H₆⁵⁺ as a ladder, lowest π state: a lower bound from the local energy, built term by term

An electron moves around these fixed nuclei, with positions (x, y, z) in bohr:
  1: charge 1 at (2.8, 1.4, 0)
  2: charge 1 at (2.8, −1.4, 0)
  3: charge 1 at (0, 1.4, 0)
  4: charge 1 at (0, −1.4, 0)
  5: charge 1 at (−2.8, 1.4, 0)
  6: charge 1 at (−2.8, −1.4, 0)
E is the lowest level that is odd in z. In atomic units, without the constant repulsion between the nuclei, H = −∇²/2 + V, where V is the sum over the nuclei of −(charge)/(distance from the nucleus). The lowest such state is χ = z times a positive function, as it has no nodes beyond those that its symmetry forces. Since ∇²χ = 0, ∇²(χf) = χΔf, where Δf = ∇²f + 2∇χ·∇f/χ.
A variational calculation with many Gaussians gives E ≈ −1.4773 (computed). The task is to prove a lower bound without a basis set.

Terms that are alike share a coefficient, and are written as sums:
  Σ_A is over nuclei 1, 2, 5 and 6
  Σ_B is over nuclei 3 and 4
  Σ_K is over the pairs (1, 2) and (5, 6), 2.8 apart
  Σ_L is over the pairs (1, 3), (2, 4), (5, 3) and (6, 4), 2.8 apart
  Σ_M is over the pair (3, 4), 2.8 apart
  Σ_N is over the pairs (1, 4), (2, 3), (5, 4) and (6, 3), 4.0 apart
  Σ_T is over the triples (1, 2, 3), (2, 1, 4), (5, 6, 3) and (6, 5, 4)
Inside a sum, a, b and d are the electron's distances from the first, second and third nucleus. So |∇a| = 1 and Δa = 4/a, and c = ∇a·∇b is the cosine of the angle between the directions to the two nuclei. Also r² = x² + y² + z².

The local energy of φ = χ exp(−S) is
  W = Hφ/φ = V + ΔS/2 − |∇S|²/2.
For any state ψ of this symmetry, integration by parts gives ⟨ψ|H − W|ψ⟩ = ∫|∇ψ − ψ∇φ/φ|²/2 ≥ 0, so E ≥ inf W (Barta's inequality). Here S must be finite inside the region. It may have cusps, but no kink across a surface, which would add a delta function to W. W is concave in the coefficients of S, so optimizing them is a convex problem with one constraint for each configuration, and only a few constraints are active. Adding a multiple of f to S changes W at the rate Δf/2 − ∇S·∇f. It can raise the best bound by at most its coefficient times the sum of these rates, weighted by the active constraints' Lagrange multipliers. Limits are for ε → 0⁺. Where W diverges, the constraint is that its leading coefficient is not negative, and the rates are those of that coefficient. The rates use the printed coefficients. Multipliers and optimized values are only computed. The multipliers add up to 1, apart from those where W diverges, and negligible ones are left out. “Proved” means that W ≥ the bound was verified for all configurations by interval arithmetic on boxes, with 1/r as a coordinate far away, and with each pole bounded through its coefficient. Proved bounds are rounded down, and the gaps and their percentages come from the bounds and E as printed.

Start with S = α Σ_A(a) + β Σ_B(a), a product of orbitals on all the nuclei. W's poles at the nuclei must not be negative, so α ≥ 1/2 and β ≥ 1/2. But far away all the ∇a are parallel, so |∇S|² tends to at least 9, and the best bound is only −9/2. S needs each cusp only near its own nucleus.

Each new term comes from a scan of simple ones, with additive constants sized from the variational calculation. Every candidate in turn is added, with all the coefficients roughly optimized, and one is picked by how close its bound comes to the computed E, with a penalty for a long formula. The other candidates shown are sampled afterwards, favouring those that gain, but leaving out any that beat it or nearly tie. Pairs of the candidates shown are tried too, though some may be skipped. A pair is kept only if it looks clearly better than those tried that include the term picked and have no tiny coefficient. The search also tries dropping a term that it added earlier, or changing any additive constant in it. These tries are reported only when they are adopted.

Round 1. About 190 candidates are tried for a term γf, including these:
  f = ln(0.7 Σ_A(exp(−0.6a)) + Σ_B(exp(−0.6a))).
  f = Σ_K((a − b)⁴), Δf = Σ_K(16(a − b)³/a − 16(a − b)³/b + 24(1 − c)(a − b)²).
  f = Σ_L(ab/(0.5 + a + b)), Δf = Σ_L(4a/(b(0.5 + a + b)) + 4b/(a(0.5 + a + b)) + 2c/(0.5 + a + b) − 2a(3 + c)/(0.5 + a + b)² − 2b(3 + c)/(0.5 + a + b)² + 4ab(1 + c)/(0.5 + a + b)³).
  f = ln(2 Σ_A(exp(−0.6a)) + Σ_B(exp(−0.6a))).
  f = z²/(1 + r²), Δf = 6/(1 + r²) − 18z²/(1 + r²)² + 8r²z²/(1 + r²)³.
With all the coefficients optimized again:
  f | best γ | bound
  ln(0.7 Σ_A(exp(−0.6a)) + Σ_B(exp(−0.6a))) | −1.2 | −1.501
  Σ_K((a − b)⁴) | −0.0063 | −2.675
  Σ_L(ab/(0.5 + a + b)) | 0.64 | −1.706
  ln(2 Σ_A(exp(−0.6a)) + Σ_B(exp(−0.6a))) | −1.3 | −1.533
  z²/(1 + r²) | no gain (meaning under about 1% of what is left to gain)
Keep ln(0.7 Σ_A(exp(−0.6a)) + Σ_B(exp(−0.6a))), so that S = α Σ_A(a) + β Σ_B(a) + γ ln(0.7 Σ_A(exp(−0.6a)) + Σ_B(exp(−0.6a))).
With γ = −1.15, β = 0.1 and α = 0.138, E ≥ −1.503 is proved, which leaves a gap of 0.026 to the computed E.
At the optimum, the active constraints are:
  (1) (0, 0, 1.72), 2.2 from nuclei 3 and 4: multiplier 0.75
  (2) (4, 1.5, 0), 1.2 from nucleus 1: multiplier 0.19
  (3) (0, 2.7, 0), 1.3 from nucleus 3: multiplier 0.06

Round 2. About 170 candidates are tried for a term δf, including these:
  f = Σ_A(√(10 + a²)), Δf = Σ_A(5/√(10 + a²) − a²/((10 + a²)√(10 + a²))).
  f = Σ_N(a/(a + b)), Δf = Σ_N(4/(a(a + b)) − 2(3 + c)/(a + b)² − 4a/(b(a + b)²) + 4a(1 + c)/(a + b)³).
  f = Σ_M(ln(1 + ab)), Δf = Σ_M(4a/(b(1 + ab)) + 4b/(a(1 + ab)) + 2c/(1 + ab) − a²/(1 + ab)² − b²/(1 + ab)² − 2abc/(1 + ab)²).
  f = Σ_M((a − b)⁴), Δf = Σ_M(16(a − b)³/a − 16(a − b)³/b + 24(1 − c)(a − b)²).
  f = Σ_A(√(5 + a²)), Δf = Σ_A(5/√(5 + a²) − a²/((5 + a²)√(5 + a²))).
  f = Σ_M((a − b)²/(a + b)²), Δf = Σ_M(8(a − b)/(a(a + b)²) − 8(a − b)/(b(a + b)²) + 4(1 − c)/(a + b)² − 8(a − b)²/(a(a + b)³) − 8(a − b)²/(b(a + b)³) + 12(1 + c)(a − b)²/(a + b)⁴).
  f = Σ_L(ln(1 + ab)), Δf = Σ_L(4a/(b(1 + ab)) + 4b/(a(1 + ab)) + 2c/(1 + ab) − a²/(1 + ab)² − b²/(1 + ab)² − 2abc/(1 + ab)²).
With all the coefficients optimized again:
  f | rates at (1), (2), (3) | weighted sum | best δ | bound
  Σ_A(√(10 + a²)) | 0.59, −1.6, −0.47 | 0.11 | 0.12 | −1.4914
  Σ_N(a/(a + b)) | −0.0264, 0.0974, 0.00945 | −0.00073 | no gain
  Σ_M(ln(1 + ab)) | 0.031, −0.39, −0.064 | −0.055 | −0.017 | −1.5004
  Σ_M((a − b)⁴) | 0, 1.5, −92 | −5.2 | no gain
  Σ_A(√(5 + a²)) | 0.60, −1.7, −0.54 | 0.095 | 0.13 | −1.4939
  Σ_M((a − b)²/(a + b)²) | 0.081, 0.0074, −0.070 | 0.058 | 0.036 | −1.4999
  Σ_L(ln(1 + ab)) | 0.077, −1.1, −0.39 | −0.17 | −0.0086 | −1.4998
Keep Σ_A(√(10 + a²)), so that S = α Σ_A(a) + β Σ_B(a) + γ ln(0.7 Σ_A(exp(−0.6a)) + Σ_B(exp(−0.6a))) + δ Σ_A(√(10 + a²)).
With δ = 0.12, γ = −1.28, β = 0.07 and α = 0.049, E ≥ −1.492 is proved, which leaves a gap of 0.015.
At the optimum, the active constraints are:
  (1) (1, 0, 1.1), 2.0 from nuclei 3 and 4: multiplier 0.63
  (2) (4.8, 0, 0), 2.4 from nuclei 1 and 2: multiplier 0.37

Round 3. About 160 candidates are tried for a term ηf, including these:
  f = Σ_N((a − b)²), Δf = Σ_N(20 − 8a/b − 8b/a − 4c).
  f = Σ_T(1/(a + b + d)).
  f = ln(1.5 Σ_A(exp(−a)) + Σ_B(exp(−a))).
  f = Σ_A(1/(10 + a²)), Δf = Σ_A(8a²/(10 + a²)³ − 10/(10 + a²)²).
One more from the sample is left out, because its weighted sum of rates is unreliable.
With all the coefficients optimized again:
  f | rates at (1), (2) | weighted sum | best η | bound
  Σ_N((a − b)²) | 5.1, −6.1 | 0.96 | 0.00024 | −1.4912
  Σ_T(1/(a + b + d)) | −0.058, 0.058 | −0.015 | −0.079 | −1.4907
  ln(1.5 Σ_A(exp(−a)) + Σ_B(exp(−a))) | −0.17, 0.44 | 0.056 | 0.18 | −1.4859
  Σ_A(1/(10 + a²)) | −0.020, 0.021 | −0.0048 | −0.20 | −1.4908
Keep ln(1.5 Σ_A(exp(−a)) + Σ_B(exp(−a))), so that S = α Σ_A(a) + β Σ_B(a) + γ ln(0.7 Σ_A(exp(−0.6a)) + Σ_B(exp(−0.6a))) + δ Σ_A(√(10 + a²)) + η ln(1.5 Σ_A(exp(−a)) + Σ_B(exp(−a))).
With η = 0.18, δ = 0.12, γ = −1.73, β = 0.027 and α = 0.0494, E ≥ −1.4862 is proved, which leaves a gap of 0.0089.
At the optimum, the active constraints are:
  (1) (0, 0, 1.5), 2.1 from nuclei 3 and 4: multiplier 0.52
  (2) (4.5, 2.3, 0), 1.9 from nucleus 1: multiplier 0.25
  (3) (1.84, 0.84, 1.03), 1.5 from nucleus 1: multiplier 0.23

Round 4. About 160 candidates are tried for a term ζf, including these:
  f = ln(5 + r²), Δf = 10/(5 + r²) − 4r²/(5 + r²)².
  f = Σ_N(ab/(0.5 + a + b)), Δf = Σ_N(4a/(b(0.5 + a + b)) + 4b/(a(0.5 + a + b)) + 2c/(0.5 + a + b) − 2a(3 + c)/(0.5 + a + b)² − 2b(3 + c)/(0.5 + a + b)² + 4ab(1 + c)/(0.5 + a + b)³).
  f = z²/√(10 + r²), Δf = −9z²/((10 + r²)√(10 + r²)) + 3r²z²/((10 + r²)²√(10 + r²)) + 6/√(10 + r²).
  f = ln(1 + r²), Δf = 10/(1 + r²) − 4r²/(1 + r²)².
  f = Σ_M((a − b)²/(a + b)²).
With all the coefficients optimized again:
  f | rates at (1), (2), (3) | weighted sum | best ζ | bound
  ln(5 + r²) | 0.27, −0.36, 0.084 | 0.070 | 0.080 | −1.4817
  Σ_N(ab/(0.5 + a + b)) | 0.374, −1.76, 0.551 | −0.12 | −0.038 | −1.4824
  z²/√(10 + r²) | 0.0034, 0.50, 0.41 | 0.22 | 0.0071 | −1.4846
  ln(1 + r²) | 0.36, −0.42, 0.032 | 0.090 | 0.022 | −1.4843
  Σ_M((a − b)²/(a + b)²) | 0.11, 0.0053, 0.024 | 0.064 | 0.032 | −1.4839
Keep ln(5 + r²), so that S = α Σ_A(a) + β Σ_B(a) + γ ln(0.7 Σ_A(exp(−0.6a)) + Σ_B(exp(−0.6a))) + δ Σ_A(√(10 + a²)) + η ln(1.5 Σ_A(exp(−a)) + Σ_B(exp(−a))) + ζ ln(5 + r²).
With ζ = 0.08, η = 0.2, δ = 0.14, γ = −1.808, β = −0.0223 and α = 0.0456, E ≥ −1.4819 is proved, which leaves a gap of 0.0046.
At the optimum, the active constraints are:
  (1) (0, 0, 1.9), 2.4 from nuclei 3 and 4: multiplier 0.56
  (2) (1.8, 1.2, 0.9), 1.4 from nucleus 1: multiplier 0.2
  (3) (0, 2.4, 0), 1.0 from nucleus 3: multiplier 0.12
  (4) (5.3, 2.9, 0), 2.9 from nucleus 1: multiplier 0.08
  (5) (2, 1.4, 3), 3.1 from nucleus 1: multiplier 0.04

Round 5. About 140 candidates are tried for a term κf, including these:
  f = Σ_B(ln(10 + a²)), Δf = Σ_B(10/(10 + a²) − 4a²/(10 + a²)²).
  f = Σ_L(ab/(5 + a + b)), Δf = Σ_L(4a/(b(5 + a + b)) + 4b/(a(5 + a + b)) + 2c/(5 + a + b) − 2a(3 + c)/(5 + a + b)² − 2b(3 + c)/(5 + a + b)² + 4ab(1 + c)/(5 + a + b)³).
  f = Σ_N((a − b)⁴), Δf = Σ_N(16(a − b)³/a − 16(a − b)³/b + 24(1 − c)(a − b)²).
  f = Σ_L(ab/(2 + a + b)), Δf = Σ_L(4a/(b(2 + a + b)) + 4b/(a(2 + a + b)) + 2c/(2 + a + b) − 2a(3 + c)/(2 + a + b)² − 2b(3 + c)/(2 + a + b)² + 4ab(1 + c)/(2 + a + b)³).
  f = Σ_L(ln(a + b)), Δf = Σ_L(4/(a(a + b)) + 4/(b(a + b)) − 2(1 + c)/(a + b)²).
  f = Σ_N(a/(a + b)).
With all the coefficients optimized again:
  f | rates at (1), (2), (3), (4), (5) | weighted sum | best κ | bound
  Σ_B(ln(10 + a²)) | 0.096, 0.14, 0.064, −0.59, −0.42 | 0.025 | 0.041 | −1.4811
  Σ_L(ab/(5 + a + b)) | 0.13, 0.45, 0.12, −1.9, −1.0 | −0.015 | −0.047 | −1.4811
  Σ_N((a − b)⁴) | 65, −30, −490, −120, 22 | −37 | −0.000033 | −1.4810
  Σ_L(ab/(2 + a + b)) | 0.093, 0.54, 0.20, −2.1, −1.2 | −0.032 | −0.032 | −1.4811
  Σ_L(ln(a + b)) | −0.074, 0.47, 0.17, −0.76, −0.63 | −0.013 | −0.017 | −1.4816
  Σ_N(a/(a + b)) | 0.0052, 0.16, −0.11, −0.0033, 0.055 | 0.024 | 0.066 | −1.4809
Keep Σ_N(a/(a + b)), so that S = α Σ_A(a) + β Σ_B(a) + γ ln(0.7 Σ_A(exp(−0.6a)) + Σ_B(exp(−0.6a))) + δ Σ_A(√(10 + a²)) + η ln(1.5 Σ_A(exp(−a)) + Σ_B(exp(−a))) + ζ ln(5 + r²) + κ Σ_N(a/(a + b)).
With κ = 0.07, ζ = 0.09, η = 0.15, δ = 0.144, γ = −1.674, β = 0.017 and α = 0.0269, E ≥ −1.481 is proved, which leaves a gap of 0.0037.
At the optimum, the active constraints are:
  (1) (1.1, 0, 2.6), 3.2 from nuclei 3 and 4: multiplier 0.43
  (2) (1.7, 1, 1.1), 1.6 from nucleus 1: multiplier 0.28
  (3) (0, 2.65, 0), 1.3 from nucleus 3: multiplier 0.15
  (4) (0, 0, 0), 1.4 from nuclei 3 and 4: multiplier 0.1
  (5) (4.5, 2.2, 0), 1.9 from nucleus 1: multiplier 0.04

Round 6. About 130 candidates are tried for a term νf, including these:
  f = Σ_N((a − b)⁴).
  f = Σ_L((a − b)²), Δf = Σ_L(20 − 8a/b − 8b/a − 4c).
  f = Σ_K(1/(a + b)), Δf = Σ_K(−4/(a(a + b)²) − 4/(b(a + b)²) + 4(1 + c)/(a + b)³).
  f = 1/(1 + r²), Δf = 8r²/(1 + r²)³ − 10/(1 + r²)².
With all the coefficients optimized again:
  f | rates at (1), (2), (3), (4), (5) | weighted sum | best ν | bound
  Σ_N((a − b)⁴) | 30, 0.64, −330, 140, −200 | −30 | −0.000043 | −1.4800
  Σ_L((a − b)²) | 2.1, −0.55, 1.4, −6.5, −5.3 | 0.097 | no gain
  Σ_K(1/(a + b)) | 0.0265, −0.0399, 0.0244, −0.0391, 0.0561 | 0.0022 | 0.057 | −1.4808
  1/(1 + r²) | 0.058, 0.044, 0.069, −5, 0.019 | −0.45 | −0.0040 | −1.4804
Keep Σ_N((a − b)⁴), so that S = α Σ_A(a) + β Σ_B(a) + γ ln(0.7 Σ_A(exp(−0.6a)) + Σ_B(exp(−0.6a))) + δ Σ_A(√(10 + a²)) + η ln(1.5 Σ_A(exp(−a)) + Σ_B(exp(−a))) + ζ ln(5 + r²) + κ Σ_N(a/(a + b)) + ν Σ_N((a − b)⁴).
With ν = −0.00004, κ = 0.05, ζ = 0.1, η = 0.12, δ = 0.145, γ = −1.553, β = 0.0186 and α = 0.0349, E ≥ −1.4802 is proved, which leaves a gap of 0.0029.

So far, S = 0.0349 Σ_A(a) + 0.0186 Σ_B(a) − 1.553 ln(0.7 Σ_A(exp(−0.6a)) + Σ_B(exp(−0.6a))) + 0.145 Σ_A(√(10 + a²)) + 0.12 ln(1.5 Σ_A(exp(−a)) + Σ_B(exp(−a))) + 0.1 ln(5 + r²) + 0.05 Σ_N(a/(a + b)) − 0.00004 Σ_N((a − b)⁴)
gives E ≥ −1.4802. The gap is 0.20% of the binding energy, −E.

The search went further. Those steps are left out, as each gained little or was not proved, but they did lead to a better bound. The best one proved is E ≥ −1.4797, which leaves a gap of 0.0024, and comes from
  S = 0.02394 Σ_A(a) + 0.0237 Σ_B(a) − 1.544 ln(0.7 Σ_A(exp(−0.6a)) + Σ_B(exp(−0.6a))) + 0.153 Σ_A(√(10 + a²)) + 0.113 ln(1.5 Σ_A(exp(−a)) + Σ_B(exp(−a))) + 0.11 ln(5 + r²) + 0.09 Σ_N(a/(a + b)) − 0.00004 Σ_N((a − b)⁴) − 0.05 Σ_M(1/(a + b)).